Bounds on the charge gap of acrylamide in the Hubbard model

The molecule is C₃H₅NO, with the SMILES C=CC(N)=O. Its five heavy atoms, numbered in that order, have one π orbital each, and the four bonds are 1–2–3–4 and 3–5. The Hamiltonian is H = −t Σ hᵢⱼ + Σ εᵢnᵢ + U Σ nᵢ↑nᵢ↓, where hᵢⱼ = Σσ (c†ᵢσ cⱼσ + h.c.) hops along a bond. Here t = 1 and U = 2, so energies are in units of t. The site energy εᵢ is −2.5 on nitrogen 4, −1 on oxygen 5, and 0 elsewhere.

E(N) is the lowest energy of this finite lattice model with N π electrons and any spin. We bound Δ = E(7) + E(5) − 2E(6), the model's ionization energy less its electron affinity.

Bounds are rounded outwards (lower ones down, upper ones up). Differences and percentages come from the printed numbers.

The Hückel levels are −2.978, −1.597, −1, 0.454 and 1.621, so six free electrons close a shell below a gap of 1.454. Atom by atom, the frontier orbitals are (0.58, 0.58, 0, 0, −0.58) at −1 and (0.67, −0.31, −0.53, 0.18, 0.37) at 0.454.

energy | N = 5 | N = 6 | N = 7 | second difference
free electrons | −10.150 | −11.150 | −10.696 | 1.454
least interaction energy | 0 | 2 | 4 | 0
best determinant found (upper bounds) | −7.365 | −7.098 | −5.674 | 1.157
numerical eigenvector (upper bounds) | −7.566 | −7.415 | −5.816 | 1.448

The numerical eigenvectors have spins 1/2, 0 and 1/2. To prove Δ > 0, lower bounds on E(5) and E(7) must add up to more than 2×(−7.415) = −14.830. For each N we minimize ⟨H⟩ over moments for which ⟨A†B⟩ is a positive semidefinite matrix and ⟨A†(Σnᵢ − N)⟩ = 0, and verify the dual solution in interval arithmetic. For N = 5 and 7 every multiplet has a member with total Sᶻ = ½, so that is fixed too. Operators that lead to an impossible sector are set to annihilate the state. Rung 0 draws A and B from 1, cᵢσ, nᵢ, nᵢ↑nᵢ↓, cᵢ↑cᵢ↓ and the spins Sᵢ, and each later rung adds a family, all together with adjoints, spin-rotated images and i ↔ j.

rung | added | most moments | seconds | E(5) ≥ | E(6) ≥ | E(7) ≥ | Δ ≥ | Δ ≤
0 | – | 145 | 0.2 | −8.770 | −8.831 | −6.691 | −0.631 | 4.280
1 | nᵢ↓cᵢ↑ on the 5 atoms | 205 | 0.2 | −7.727 | −7.494 | −5.910 | 1.193 | 1.606
2 | Sᶻᵢcⱼ↑ + S⁻ᵢcⱼ↓ on the 4 bonds | 353 | 0.5 | −7.602 | −7.441 | −5.838 | 1.390 | 1.500
3 | Sᶻᵢcₖ↑ + S⁻ᵢcₖ↓ on the 4 pairs i, k two bonds apart | 580 | 1.4 | −7.588 | −7.425 | −5.828 | 1.414 | 1.468
4 | nᵢcⱼ↑ on the 4 bonds | 797 | 3.7 | −7.575 | −7.421 | −5.818 | 1.437 | 1.460
5 | c†ᵢσ cⱼσ′ and cᵢσ cⱼσ′ on the 4 bonds | 897 | 5.0 | −7.574 | −7.420 | −5.818 | 1.438 | 1.458
6 | c†ⱼ↓cᵢ↑cᵢ↓ on the 4 bonds | 1122 | 8.0 | −7.569 | −7.417 | −5.817 | 1.444 | 1.452

Rung 1 is the first to prove Δ > 0. By the last, six electrons are favoured over both 5 and 7 for every chemical potential between −7.415 + 7.569 = 0.154 and −5.817 + 7.415 = 1.598. Rung 1 shows that the determinants' 1.157 is too low. The last brackets on the three energies are 0.003, 0.002 and 0.001 wide, which makes that on Δ 0.008 wide, or 0.55% of the trial states' |Δ|.

Rung 6 gives these bounds when it is told less about the sector.

rung 6 with | E(5) ≥ | E(6) ≥ | E(7) ≥ | Δ ≥ | Δ ≤
no condition on Sᶻ | −7.577 | −7.417 | −5.820 | 1.433 | 1.452
only ⟨Σnᵢ⟩ = N | −7.577 | −7.417 | −5.821 | 1.432 | 1.452

These are some of the last rung's uncertified moments, with the trial states' in brackets.

moment | N = 5 | N = 6 | N = 7
⟨n₁⟩ | 0.783 (0.784) | 0.957 (0.957) | 1.182 (1.182)
⟨n₂⟩ | 0.883 (0.884) | 0.990 (0.990) | 1.181 (1.181)
⟨n₃⟩ | 0.698 (0.697) | 0.854 (0.854) | 1.061 (1.061)
⟨n₄⟩ | 1.662 (1.663) | 1.845 (1.845) | 1.908 (1.908)
⟨n₅⟩ | 0.973 (0.973) | 1.354 (1.354) | 1.668 (1.668)
Σ⟨nᵢ↑nᵢ↓⟩ | 1.034 (1.036) | 1.654 (1.655) | 2.338 (2.339)